Quantum bond vibrations in cycloheptatrienyl, C₇H₇

In a Su–Schrieffer–Heeger model without Coulomb terms, 7 π electrons in all, each of spin ½, move on 7 carbon atoms, bonded along 1–2–3–4–5–6–7–1. The one-electron matrix h has −t on each of the 7 bonds, and each t is the coordinate of its own untruncated oscillator, with the potential (t − 1)²/κ and the quantum ω. In units of an unstrained bond's hopping, κ = 1 and ω = 0.1. Enclose the ground energy E, counted from the free oscillators' zero-point energy.

Bounds are rounded outwards (lower ones down, upper ones up), and both terms of a bond's energy are rounded so as to lower it. The tables' gaps come from the printed numbers.

At t = 1, det(x + h) = (x − 2)(x³ + x² − 2x − 1)². The occupied Hückel levels are −2.000, −1.247, −1.247, 0.445, the last singly, which give −8.543. A Lewis structure that doubles 1–7, 3–4, 5–6, at t = 2, gives E ≤ −3·3 = −9.

At any geometry the electrons' energy is at least −tr|X|, with X = h − μ, and tr|X| ≤ tr(A + XA⁻¹X)/2 for every matrix A > 0. That is quadratic in the t's, so H lies above a set of softened harmonic oscillators. For μ = 0 and a diagonal A, each atom adds −A/2. A bond gains −ct², with c the mean of 1/A on its two atoms, and its ground energy is −c/(1 − κc) + (ω/2)(√(1 − κc) − 1).
A = 2.4, as in McClelland's bound, gives E ≥ −7·1.2 − 7(0.7143 + 0.0119) = −13.4834.

From above, relaxing the bonds to t = 1 + κp, with p the bond order, moves the levels to −3.22, −2.02, −2.02, 0.51, at an elastic cost of 2.752. From the unrounded levels, that determinant gives E ≤ −11.259, and mixing in states with one phonon and one electron–hole pair gives E ≤ −11.299 (50 ms). The tables give upper minus lower bound relative to the upper bound's gain over Hückel, here 2.756. The choice A = |X|, with μ at the Fermi level, makes the inequality exact at one geometry, but here μ lies on the half-filled level, so |X| is singular. The first row is worked above, and the last bound is a separate certificate with a full matrix A.
A | E ≥ | gap
a number | −13.4834 | 79%
optimized (40 ms) | −11.823 | 19%

The optimized A leaves frequencies of 0.09, 0.09, 0.47, 0.47, 0.70, 0.70, 0.78 times ω. Against the determinant it loses 0.564, 67% of that in the potential's minimum and 33% in zero-point energy, while the phonon admixture gains 0.040. Uncertified:
bonds | relaxed t | mean t in the lower bound
1–2, 1–7 | 1.66 | 1.60
2–3, 6–7 | 1.47 | 1.60
3–4, 5–6 | 1.80 | 1.60
4–5 | 1.39 | 1.60

one change | range of relaxed t | E ≥, optimized A | E ≤ | gap
ω = 0.03 | as above | −11.691 | −11.272 | 15%
ω = 0.3 | as above | −12.167 | −11.363 | 29%
ω = 0.5 | as above | −12.463 | −11.413 | 37%
ω = 1 | as above | −13.092 | −11.512 | 53%
κ = 0.1 | 1.05 to 1.07 | −8.944 | −8.820 | 45%
κ = 0.2 | 1.09 to 1.15 | −9.276 | −9.096 | 33%
κ = 0.3 | 1.13 to 1.23 | −9.598 | −9.371 | 27%
κ = 1.2 | 1.44 to 1.97 | −12.465 | −11.854 | 18%
κ = 1.5 | 1.52 to 2.24 | −13.435 | −12.690 | 18%